Model of an ion on its first red and second blue sidebands with a Kerr term: lowest level of a sector

A doublet (σz = ±1, σ₊ = σ₋† = |↑⟩⟨↓|) couples to an untruncated oscillator a. In units of a's quantum,
H = a†a + 0.25σz + 0.1a†²a² + 1.5(aσ₊ + a†σ₋) + 0.4(a†²σ₊ + a²σ₋).
Enclose the lowest energy E among the states that H connects to |0,↓⟩ (no quanta).

Bounds are rounded outwards (lower ones down, upper ones up). Gaps, misses and percentage errors come from the printed numbers.

aσ₊ annihilates |0,↓⟩, and a†²σ₊ and a†σ₋ alternately generate |0,↓⟩, |2,↑⟩, |3,↓⟩, |5,↑⟩, |6,↓⟩, …. In this chain d(n) = ⟨n|H|n⟩ and β(n) = ⟨n−1|H|n⟩², counting sites from 0.
|3j,↓⟩: d(2j) = 3j − 0.25 + 0.1(3j)(3j−1) = 0.9j² + 2.7j − 0.25, β(2j) = 2.25(3j).
|3j+2,↑⟩: d(2j+1) = (3j+2) + 0.25 + 0.1(3j+2)(3j+1) = 0.9j² + 3.9j + 2.45, β(2j+1) = 0.16(3j+2)(3j+1).
Thus d = −0.25, 2.45, 3.35, 7.25, 8.75, 13.85, 15.95, 22.25, … and β = 0, 0.32, 6.75, 3.2, 13.5, 8.96, 20.25, 17.6, ….

For any weight q > 0, a link can lower the energy by at most qψ(n)² + (β/q)ψ(n−1)², by a completed square. So H ≥ diag R, with R(n) = d(n) − q(n) − β(n+1)/q(n+1) and q(0) = 0. The weights q(2j) = 3j and q(2j+1) = 0.5(3j+2) give
R(2j) = 0.9j² + 2.7j − 0.25 − 3j − 0.32(3j+1) = 0.9j² − 1.26j − 0.57,
R(2j+1) = 0.9j² + 3.9j + 2.45 − 0.5(3j+2) − 2.25 = 0.9j² + 2.4j − 0.8.
So R = −0.57, −0.8, −0.93, 2.5, 0.51, … and E ≥ R(2) = −0.93.

Now keep sites 0 to 5 exact. For the tail, q(2j) = 3j and q(2j+1) = 3j+2 give
R(2j) = 0.9j² + 2.7j − 0.25 − 3j − 0.16(3j+1) = 0.9j² − 0.78j − 0.41,
R(2j+1) = 0.9j² + 3.9j + 2.45 − (3j+2) − 2.25 = 0.9j² + 0.9j − 1.8.
Beyond site 5, R(n) ≥ R(6) = 5.35 ≥ x = −0.563, so there the pivots of H − x, eliminated inwards by p(n) = d(n) − x − β(n+1)/p(n+1), are at least q(n). From q(6) = 9, rounding down:
p(5): 14.413 − 20.25/9 → 12.163
p(4): 9.313 − 8.96/12.163 → 8.576
p(3): 7.813 − 13.5/8.576 → 6.238
p(2): 3.913 − 3.2/6.238 → 3.4
p(1): 3.013 − 6.75/3.4 → 1.027
p(0): 0.313 − 0.32/1.027 → 0.001
All are positive, so E ≥ −0.563. The state ψ = (50, −28, 21, −6, 3, −1) has Σψ² = 3771 and Σdψ² = −625 + 1920.8 + 1477.35 + 261 + 78.75 + 13.85 = 3126.75, and the links subtract 2(1400√0.32 + 588√6.75 + 126√3.2 + 18√13.5 + 3√8.96) ≥ 5240.2, so ⟨H⟩ ≤ (3126.75 − 5240.2)/3771 ≤ −0.56.

The coupling lowers the level by S = d(0) − E ≈ 0.312. Each row is a separate certificate, whose pivots keep more digits than the worked ones.
last site kept | lower (pivots) | upper (chain cut there) | gap/S | time
1 | −0.64 | −0.36 | 0.90 | 3 ms
2 | −0.579 | −0.513 | 0.21 | 3 ms
3 | −0.570 | −0.550 | 0.064 | 3 ms
5 | −0.56191 | −0.56170 | 6.7e-4 | 3 ms
6 | −0.561815 | −0.561802 | 4.2e-5 | 3 ms
8 | −0.561807884 | −0.561807857 | 8.7e-8 | 3 ms

The bound −0.93 misses by 118% of S, of which 82% is ⟨R⟩ − R(2) and 18% the dropped squares. Uncertified, ⟨a†a⟩ ≈ 0.821 and ⟨σz⟩ ≈ −0.575.

Second-order perturbation theory about site 0 gives −0.25 − 0.32/2.7 ≈ −0.369, which is too high by 62% of S. Fourth order adds (0.32/2.7²)(0.32/2.7 − 6.75/3.6) ≈ −0.077, and the sum, −0.446, is too high by 37% of S.

With the couplings scaled by λ, new round weights, and the miss and S taken from each row's upper bound:
λ | bound from the least R | E | its miss/S
0.25 | −0.258000 | [−0.257723, −0.257722] | 3.6%
0.5 | −0.29000 | [−0.28546, −0.28545] | 13%
1.5 | −2.85 | [−1.85, −1.84] | 64%
2 | −5.33 | [−3.71, −3.70] | 47%
3 | −11.75 | [−8.67, −8.66] | 37%